Local energies of a spin-½ Heisenberg strip with three sites and one square per cell

Each cell n ∈ ℤ has spins aₙ, bₙ and cₙ of length ½ (ħ = 1), and

H = Σₙ [aₙ·bₙ + cₙ·aₙ₊₁ + aₙ·aₙ₊₁ + bₙ·cₙ].

Bound the ground-state energy per cell, e, by Barta's inequality with Jastrow functions.

Bounds are rounded outwards (lower ones down, upper ones and ⟨H⟩ up), but a fraction's decimal after ≈ is rounded to the nearest. Gaps come from the printed bounds.

Turning a₁, c₁, b₂, a₃, c₃, b₄, … by π about z leaves no positive off-diagonal element. The ground state is then nonnegative, so for any ψ > 0, e is an average of the local energy Hψ/ψ per cell over configurations, and at least its minimum. A pattern lists the sites in the order a₁, b₁, c₁, a₂, … and repeats.

For ψ = 1 the local energy is 1 on ↑↑↑, −1 on ↑↑↓, 0 on ↑↑↑↑↑↓, −2 on ↑↑↑↓↑↓ and −3 on ↑↓↑↓↑↓, and a search of all patterns finds nothing lower than −3.

For ψ = Πₙ u^(2 (aᶻₙbᶻₙ + cᶻₙaᶻₙ₊₁)) v^(2 bᶻₙcᶻₙ), lowering aᶻₙ and raising bᶻₙ multiplies ψ by u^(−2cᶻₙ₋₁) v^(2cᶻₙ); lowering cᶻₙ and raising aᶻₙ₊₁, by u^(2bᶻₙ₊₁) v^(−2bᶻₙ); lowering aᶻₙ and raising aᶻₙ₊₁, by u^(−2cᶻₙ₋₁ − 2bᶻₙ + 2cᶻₙ + 2bᶻₙ₊₁); lowering bᶻₙ and raising cᶻₙ, by u^(−2aᶻₙ + 2aᶻₙ₊₁) (with the values before the move).

pattern | local energy | at u = 4/5, v = 1/2
↑↑↑ | 1 | 1.0000
↑↑↓ | −0.5 − 0.5u⁻¹v | −0.8125
↑↓↓ | −uv⁻¹ | −1.6000
↑↑↑↑↑↓ | 0.25 − 0.25u⁻¹v | 0.0938
↑↑↓↓↑↓ | −1 − 0.25(u⁻² + u²) − 0.5u⁻¹v | −1.8631
↑↑↓↓↓↑ | −0.5(u⁻⁴ + u⁻²) | −2.0020
↑↓↑↓↑↓ | −1 − uv − 0.5(u² + u⁴) | −1.9248

Each piece of the local energy depends on at most six consecutive spins, so a configuration is a path through overlapping words, and the lowest is a cycle. The table shows a few, including the lowest from a search of them all, the pattern ↑↑↓↓↓↑, so e ≥ −1025/512 ≈ −2.0020.

For ψ = Πₙ u^(2 (aᶻₙbᶻₙ + cᶻₙaᶻₙ₊₁)) v^(2 (aᶻₙcᶻₙ + bᶻₙaᶻₙ₊₁)) w^(2 aᶻₙaᶻₙ₊₁) t^(2 bᶻₙcᶻₙ), lowering aᶻₙ and raising bᶻₙ multiplies ψ by u^(−2cᶻₙ₋₁) v^(−2bᶻₙ₋₁ − 2cᶻₙ + 2aᶻₙ₊₁) w^(−2aᶻₙ₋₁ − 2aᶻₙ₊₁) t^(2cᶻₙ); lowering cᶻₙ and raising aᶻₙ₊₁, by u^(2bᶻₙ₊₁) v^(−2aᶻₙ + 2bᶻₙ + 2cᶻₙ₊₁) w^(2aᶻₙ + 2aᶻₙ₊₂) t^(−2bᶻₙ); lowering aᶻₙ and raising aᶻₙ₊₁, by u^(−2cᶻₙ₋₁ − 2bᶻₙ + 2cᶻₙ + 2bᶻₙ₊₁) v^(−2bᶻₙ₋₁ + 2bᶻₙ − 2cᶻₙ + 2cᶻₙ₊₁) w^(−2aᶻₙ₋₁ + 2aᶻₙ₊₂); lowering bᶻₙ and raising cᶻₙ, by u^(−2aᶻₙ + 2aᶻₙ₊₁) v^(2aᶻₙ − 2aᶻₙ₊₁).

pattern | local energy | at u = 7/10, v = 10/11, w = 10/13, t = 9/16
↑↑↑ | 1 | 1.0000
↑↑↓ | −0.5 − 0.5u⁻¹vw⁻²t | −1.1173
↑↓↓ | −uv³w⁻²t⁻¹ | −1.5801
↑↑↑↑↑↓ | 0.25 − 0.25u⁻¹v⁻¹w⁻²t | −0.1235
↑↑↓↑↓↓ | −0.25 − 0.25(u⁻¹v³w⁻²t⁻¹ + uvw⁻²t⁻¹ + uvw⁻²t) | −1.6854
↑↑↓↓↑↓ | −0.5 − 0.25(u⁻²v² + u²v⁻²) − 0.5(u⁻¹v⁻¹w²t + w²) | −1.6273
↑↑↓↓↓↑ | −0.5(u⁻⁴v⁴w² + u⁻²v²) | −1.6849
↑↓↑↓↑↓ | −1 − uv⁻³w²t − 0.5(u²v⁻² + u⁴v⁻⁴w²) | −1.7106

With words of ten spins, the search finds no cycle below the pattern ↑↓↑↓↑↓, so e ≥ −1.7106.

A matrix-product state of bond dimension 32 gives e ≤ −1.564. Each row below optimizes one factor for every product of z components of its type and of even degree. Distances count places in the order above. The factors printed above were simplified, so a row of the same type can do better. A gap is the distance to −1.564 as a fraction of |e| ≈ 1.564.

products | factors | e ≥ | gap | some lowest patterns | ⟨H⟩ in ψ | time
pairs, distance ≤ 1 | 3 | −1.928 | 23% | ↑↑↓↓↓↑, ↑↓↑↓↑↓, ↑↑↓↓↑↑↓↓↑↑↓↓ | −1.345 | 0.02 s
pairs, distance ≤ 2 | 6 | −1.909 | 22% | ↑↑↑↓↓↓, ↑↑↓↓↑↓, ↑↑↓↓↓↑ | −1.357 | 0.02 s
pairs, distance ≤ 3 | 9 | −1.683 | 7.6% | ↑↑↓↑↓↓, ↑↑↓↓↑↓, ↑↑↓↓↓↑ | −1.451 | 0.07 s
pairs, distance ≤ 4 | 12 | −1.678 | 7.3% | ↑↑↓↑↓↓, ↑↑↓↓↑↓, ↑↑↓↓↓↑ | −1.447 | 0.2 s
pairs, distance ≤ 5 | 15 | −1.662 | 6.3% | ↑↑↓↓↑↓, ↑↑↓↓↓↑, ↑↓↑↓↑↓ | −1.469 | 1 s
degree ≤ 4, distance ≤ 3 | 12 | −1.670 | 6.8% | ↑↑↓↓↑↓, ↑↓↑↑↓↓, ↑↓↑↓↑↓ | −1.453 | 0.1 s
degree ≤ 4, distance ≤ 4 | 24 | −1.666 | 6.5% | ↑↑↓↓↑↓, ↑↑↓↓↓↑, ↑↓↑↑↓↓ | −1.450 | 0.8 s

So local energies and that state give −1.662 ≤ e ≤ −1.564. The lower bound comes from the optimized factors of the row “pairs, distance ≤ 5”, by a separate certificate that is not printed. For comparison, locally translation-invariant density matrices on eleven spins give e ≥ −1.607 (1 s), a gap of 0.043, which is 2.3 times narrower than the 0.098 of local energies. Altogether, with those density matrices, −1.607 ≤ e ≤ −1.564.